From DQ towards DQG, one inequality at a time: CH₃BH with B–C at 2.2 Å, (3e, 4o)

The model geometry is Cs, with these bond lengths in Å: B–C 1.55; B–H1 1.20; C–H2, C–H3 1.10; C–H4 1.10. Angles: H4–C–B 116°, H2–C–B 109°, H1–B–C 127°. Dihedrals: H2–C–B–H1 57°, H4–C–B–H1 180°. From there B–C is set to 2.2 Å, the pieces moving rigidly. H is the Coulomb Hamiltonian of 3 electrons in the 4 natural orbitals of a ²A′ CASSCF/cc-pVDZ solution, with 6 inner orbitals (5 a′, 1 a″) kept full. This finite model is defined by its integrals in double precision, and its lower bounds say nothing about the continuum.

Orbitals (Cs labels; main atomic weights):
1 (a′): σ(B–C); C 2p 43%, B 2p 27%, B 2s 23%
2 (a′): on B; B 2p 68%, B 2s 23%
3 (a′): σ*(B–C); B 2p 44%, C 2p 34%
4 (a″): B 2p

The determinant Φ with occupations |2100⟩ and unpaired spins up lies at −64.7257 hartree. E is H's lowest doublet eigenvalue, in millihartree (mEh) from there, and −E will be called the correlation energy. Starting from the DQ lower bound, how much does each short violated inequality of type G buy?

Energy bounds are rounded outwards (lower ones down, upper ones up). The gaps and percentages that follow come from the printed numbers.

⟨H⟩ is linear in the one- and two-electron density matrices (the moments), so its minimum under conditions that every state obeys is a lower bound, here certified in interval arithmetic. The minimizing moments are called the optimum. With annihilators a, occupations n = a†a and their total N, ⟨B†B⟩ ≥ 0 for any linear combination B of monomials aa (D), a†a† (Q) or a†a (G). With S_z = S = 1/2, the sum rules are ⟨X(N↑ − 2)⟩ = ⟨X(N↓ − 1)⟩ = ⟨XS₊⟩ = 0 for X = 1 or a†a.

Full CI (11 ²A′ functions) gives a state Ψ with the leading weights |2100⟩ 0.956, |0120⟩ 0.026, |0210⟩ 0.0048, |1020⟩ 0.0046, |1002⟩ 0.0040, |0102⟩ 0.0026 and occupations 1.922, 0.996, 0.068, 0.014. Ψ proves E ≤ −33.3386 and is numerically exact, so a lower bound's gap to that is its own slack. DQ gives E ≥ −35.62, a gap of 6.8% of the correlation energy, and DQG gives E ≥ −33.3588 (0.061%, in 0.2 s). Each step below finds a few monomials that expose a violation in the last optimum, imposes the condition on all their combinations (a small block of its matrix), and minimizes again. Progress is given as a share of the way from DQ to DQG. Moments are uncertified, and those of the DQ optimum include the occupations 1.921, 0.982, 0.069, 0.028.

Step 1. The optimum violates G on orbital 4 [B 2p]. For B = a†₄↑a₄↓, B†B = (1−n₄↑)n₄↓ = n₄↓ − n₄↑n₄↓ has the rounded mean 0.000 in Ψ, but −0.005 in that optimum. Then E ≥ −34.71, up by 0.91, and 40% of the way.

Step 2. The optimum violates G on orbital 3 [σ*(B–C)]. For B = a†₃↑a₃↓, B†B = (1−n₃↑)n₃↓ = n₃↓ − n₃↑n₃↓ has the rounded mean 0.000 in Ψ, but −0.003 in that optimum. Then E ≥ −34.38, up by 0.33, and 55% of the way.

Step 3. The optimum violates G on orbital 1 [σ(B–C)]. For B = a†₁↑a₁↓, B†B = (1−n₁↑)n₁↓ = n₁↓ − n₁↑n₁↓ has the rounded mean 0.000 in Ψ, but −0.003 in that optimum. Then E ≥ −34.20, up by 0.18, and 63% of the way.

Step 4. The optimum violates G on orbitals 1 [σ(B–C)] and 2 [on B]. Take B₁ = a†₂↑a₁↓ and B₂ = a†₁↑a₁↓.
rounded mean of | Ψ | after step 3
B₁†B₁ = n₁↓(1−n₂↑) = n₁↓ − n₁↓n₂↑ | 0.0002 | 0.0012
B₂†B₂ = (1−n₁↑)n₁↓ = n₁↓ − n₁↑n₁↓ | 0.0002 | 0.0000
B₁†B₂ = −n₁↓a†₁↑a₂↑ | 0.0002 | −0.0038
In the last column B₂ has a mean square of about zero, which by Cauchy–Schwarz leaves no room for such a cross term. For B = B₁ + B₂, ⟨B†B⟩ = 0.0012 + 0.0000 − 2×0.0038 = −0.0064, against 0.0008 in Ψ. Then E ≥ −33.99, up by 0.21, and 72% of the way.

Step 5. The optimum violates G on orbitals 1 [σ(B–C)], 2 [on B] and 4 [B 2p]. Take B₁ = a†₄↓a₁↓, B₂ = a†₂↑a₄↑ and B₃ = a†₁↑a₄↑.
rounded mean of | Ψ | after step 4
B₁†B₁ = n₁↓(1−n₄↓) = n₁↓ − n₁↓n₄↓ | 0.9563 | 0.9546
B₂†B₂ = (1−n₂↑)n₄↑ = n₄↑ − n₂↑n₄↑ | 0.0043 | 0.0082
B₃†B₃ = (1−n₁↑)n₄↑ = n₄↑ − n₁↑n₄↑ | 0.0029 | 0.0042
B₁†B₂ = a†₁↓a₄↓a†₂↑a₄↑ = −a†₁↓a†₂↑a₄↓a₄↑ | −0.0619 | −0.0646
B₁†B₃ = a†₁↓a₄↓a†₁↑a₄↑ = a†₁↑a†₁↓a₄↓a₄↑ | −0.0492 | −0.0587
B₂†B₃ = −n₄↑a†₁↑a₂↑ | 0.0032 | −0.0012
For B = B₁ + 5B₂ + 7B₃, the last column gives ⟨B†B⟩ = 0.9546 + 25×0.0082 + 49×0.0042 − 10×0.0646 − 14×0.0587 − 70×0.0012 = −0.1864, against 0.1221 in Ψ. Then E ≥ −33.86, up by 0.13, and 78% of the way.

Step 6. The optimum violates G on orbitals 2 [on B] and 3 [σ*(B–C)]. Take B₁ = a†₂↑a₃↓ and B₂ = a†₃↑a₃↓.
rounded mean of | Ψ | after step 5
B₁†B₁ = (1−n₂↑)n₃↓ = n₃↓ − n₂↑n₃↓ | 0.0046 | 0.0042
B₂†B₂ = (1−n₃↑)n₃↓ = n₃↓ − n₃↑n₃↓ | 0.0002 | 0.0000
B₁†B₂ = −n₃↓a†₃↑a₂↑ | 0.0010 | 0.0024
For B = B₁ − 2B₂, the last column gives ⟨B†B⟩ = 0.0042 + 4×0.0000 − 4×0.0024 = −0.0054, against 0.0014 in Ψ. Then E ≥ −33.77, up by 0.09, and 82% of the way.

Step 7. The optimum violates G on orbitals 1 [σ(B–C)] and 4 [B 2p]. Take B₁ = a†₄↑a₁↓ and B₂ = a†₁↑a₄↓.
rounded mean of | Ψ | after step 6
B₁†B₁ = n₁↓(1−n₄↑) = n₁↓ − n₁↓n₄↑ | 0.9563 | 0.9545
B₂†B₂ = (1−n₁↑)n₄↓ = n₄↓ − n₁↑n₄↓ | 0.0029 | 0.0013
B₁†B₂ = a†₁↓a₄↑a†₁↑a₄↓ = −a†₁↑a†₁↓a₄↓a₄↑ | 0.0492 | 0.0549
In the last column the cross term's size exceeds the Cauchy–Schwarz limit √(0.9545×0.0013) = 0.0352. For B = B₁ − 12B₂, ⟨B†B⟩ = 0.9545 + 144×0.0013 − 24×0.0549 = −0.1759, against 0.1931 in Ψ. Then E ≥ −33.71, up by 0.06, and 84% of the way.

Step 8. The optimum violates G on orbitals 1 [σ(B–C)], 2 [on B] and 4 [B 2p]. Take B₁ = n₄↑, B₂ = n₄↓ and B₃ = a†₂↑a₁↑.
rounded mean of | Ψ | after step 7
B₁†B₁ = n₄↑ | 0.0069 | 0.0081
B₂†B₂ = n₄↓ | 0.0069 | 0.0078
B₃†B₃ = n₁↑(1−n₂↑) = n₁↑ − n₁↑n₂↑ | 0.0095 | 0.0044
B₁†B₂ = n₄↑n₄↓ | 0.0069 | 0.0078
B₁†B₃ = n₄↑a†₂↑a₁↑ | −0.0032 | 0.0003
B₂†B₃ = n₄↓a†₂↑a₁↑ | −0.0032 | −0.0030
For B = B₁ − B₂ − B₃, the last column gives ⟨B†B⟩ = 0.0081 + 0.0078 + 0.0044 − 2×0.0078 − 2×0.0003 − 2×0.0030 = −0.0019, against 0.0095 in Ψ. Then E ≥ −33.66, up by 0.05, and 87% of the way.

Step 9. The optimum violates G on orbitals 1 [σ(B–C)], 2 [on B] and 3 [σ*(B–C)]. Take B₁ = a†₃↑a₁↓ and B₂ = a†₂↑a₃↓.
rounded mean of | Ψ | after step 8
B₁†B₁ = n₁↓(1−n₃↑) = n₁↓ − n₁↓n₃↑ | 0.9559 | 0.9545
B₂†B₂ = (1−n₂↑)n₃↓ = n₃↓ − n₂↑n₃↓ | 0.0046 | 0.0041
B₁†B₂ = a†₁↓a₃↑a†₂↑a₃↓ = a†₁↓a†₂↑a₃↓a₃↑ | −0.0661 | −0.0673
In the last column the cross term's size exceeds the Cauchy–Schwarz limit √(0.9545×0.0041) = 0.0626. For B = B₁ + 12B₂, ⟨B†B⟩ = 0.9545 + 144×0.0041 − 24×0.0673 = −0.0703, against 0.0319 in Ψ. Then E ≥ −33.64, up by 0.02, and 88% of the way.

Step 10. The optimum violates G on orbitals 1 [σ(B–C)], 2 [on B] and 3 [σ*(B–C)]. Take B₁ = a†₃↑a₁↓, B₂ = a†₂↑a₃↓ and B₃ = a†₁↑a₁↓.
rounded mean of | Ψ | after step 9
B₁†B₁ = n₁↓(1−n₃↑) = n₁↓ − n₁↓n₃↑ | 0.9559 | 0.9547
B₂†B₂ = (1−n₂↑)n₃↓ = n₃↓ − n₂↑n₃↓ | 0.0046 | 0.0046
B₃†B₃ = (1−n₁↑)n₁↓ = n₁↓ − n₁↑n₁↓ | 0.0002 | 0.0001
B₁†B₂ = a†₁↓a₃↑a†₂↑a₃↓ = a†₁↓a†₂↑a₃↓a₃↑ | −0.0661 | −0.0665
B₁†B₃ = −n₁↓a†₁↑a₃↑ | −0.0121 | −0.0169
B₂†B₃ = a†₃↓a₂↑a†₁↑a₁↓ = a†₁↑a†₃↓a₂↑a₁↓ | 0.0008 | 0.0001
For B = B₁ + 9B₂ + 10B₃, the last column gives ⟨B†B⟩ = 0.9547 + 81×0.0046 + 100×0.0001 − 18×0.0665 − 20×0.0169 + 180×0.0001 = −0.1797, against 0.0607 in Ψ. Then E ≥ −33.61, up by 0.03, and 89% of the way.

Some later steps, taken in the same way:
step | type | the block's lowest eigenvalue | E ≥ | of the way | gap over −E
15 | G | −0.00061 | −33.47 | 95% | 0.39%
20 | G | −0.000011 | −33.46 | 96% | 0.36%
25 | G | −0.000003 | −33.46 | 96% | 0.36%

At step 10, withdrawing the block of step 1, 2, 3, 4, 5, 6, 7, 8, 9 or 10 would cost 0.48, under 0.01, under 0.01, 0.15, 0.08, 0.11, under 0.01, 0.07, under 0.01 or 0.03 mEh. After step 25 the search finds nothing more to add. After step 25, the whole matrix still has an eigenvalue of −0.0017 in G.